The hyperfine ground state of an organic radical with 13 nuclei

A spin 1/2, S₁, has H = Σ A S₁·I (model values, MHz) with 1 × ¹⁴N (I = 1, A = 24), 9 × ¹⁹F (I = 1/2, A = 3) and 3 × ²H (I = 1, A = −15). Bound the lowest energy E₀.

Bounds are rounded outwards (lower ones down, upper ones up), term by term in the sums for δ. Errors come from the printed bounds.

E₀ is at least the sum of the minima of H's parts, and for spins a ≤ b a dot product lies between −a(b+1) and ab. Nucleus by nucleus, E₀ ≥ −24×(1/2)×(1 + 1) − 9×3×(1/2)×(1/2 + 1) − 3×15×(1/2)×1 = −66.75.

Call the groups' total spins S₂ to S₄. A star of bonds has no sign problem, so by Perron–Frobenius the ground state has each at its largest size, K = 1 for S₂, 9×1/2 = 9/2 for S₃ and 3×1 = 3 for S₄. Lieb–Mattis gives its total spin, S = |1 + 9/2 − 3 − 1/2| = 2. The collinear state gives E₀ ≤ −(1/2)×(24×1 + 3×9/2 + 15×3) = −41.25, and group by group E₀ ≥ −24×(1/2)×(1 + 1) − 3×(1/2)×(9/2 + 1) − 15×(1/2)×3 = −54.75.

Slice the couplings into nested layers, each with one coupling to a sum of spins S(…):
  21 S₁·S₂ ≥ −21×(1/2)×(1 + 1) = −21
  3 S₁·S(2,3) ≥ −3×(1/2)×(11/2 + 1) = −9.75
  −15 S₁·S₄ ≥ −15×(1/2)×3 = −22.5
So E₀ ≥ −53.25.

The negative couplings give at least −22.5, and the positive ones can be treated better. For spin 1/2 and A > 0 the ground state has every group up and the central spin down, mixed with single flip-flops. Its energy is −ΣAK/2 − δ, where the secular equation reads δ = Σ A²K/(2ΣAK + 2δ − A). Here 2ΣAK = 75 and A²K = 24²×1 = 576, 3²×9/2 = 40.5. The right side falls with δ, so upper and lower bounds alternate, starting from half the largest A:
  δ ≤ 12 gives δ ≥ 576/75 + 40.5/96 ≥ 7.68 + 0.421 = 8.101
  δ ≥ 8.101 gives δ ≤ 576/67.202 + 40.5/88.202 ≤ 8.572 + 0.46 = 9.032
  δ ≤ 9.032 gives δ ≥ 576/69.064 + 40.5/90.064 ≥ 8.34 + 0.4496 = 8.7896
  δ ≥ 8.7896 gives δ ≤ 576/68.5792 + 40.5/89.5792 ≤ 8.3991 + 0.4522 = 8.8513
So E₀ ≥ −22.5 − (75/4 + 8.8513) = −50.1013.

From above, couple spins of sizes a and b to c (a ⊗ b → c), step by step. In a coupled state Sᵢ acts as gᵢS(X) (projection theorem), with g = 1 at first. Joining X to Y adds the energy G times the product S(X)·S(Y), where G = Σ A gᵢgⱼ over the bonds between them:
  Align S(1,4) to 7/2: g = 1/7 for spin 1/2 and 6/7 for spin 3, inner bonds −15×1.5 = −22.5.
  S(1,4) with S₂, 7/2 ⊗ 1 → 5/2: product (8.75 − 15.75 − 2)/2 = −4.5, G = 24×(1/7) = 24/7, energy −108/7; g scales by (15.75 − 4.5)/8.75 = 9/7 and −2/7.
  S(1,2,4) with S₃, 5/2 ⊗ 9/2 → 2: product (6 − 8.75 − 24.75)/2 = −13.75, G = 3×(9/49) = 27/49, energy −1485/196.
So E₀ ≤ −22.5 − 108/7 − 1485/196 = −8919/196, with S = 2.

Diagonalizing 38 states certifies −47.394 ≤ E₀ ≤ −47.393 MHz. Measured from the upper end, and relative to the 6.143 that it gains below the collinear state, the errors are 315% for nuclei, 120% for groups, 95.3% for layers, 44% for δ and 31% for the coupled state. At total Sᶻ = 2, ⟨Sᶻ⟩ ≈ −0.285 for S₁, 0.578 for S₂, 3.654 for S₃ and −1.947 for S₄.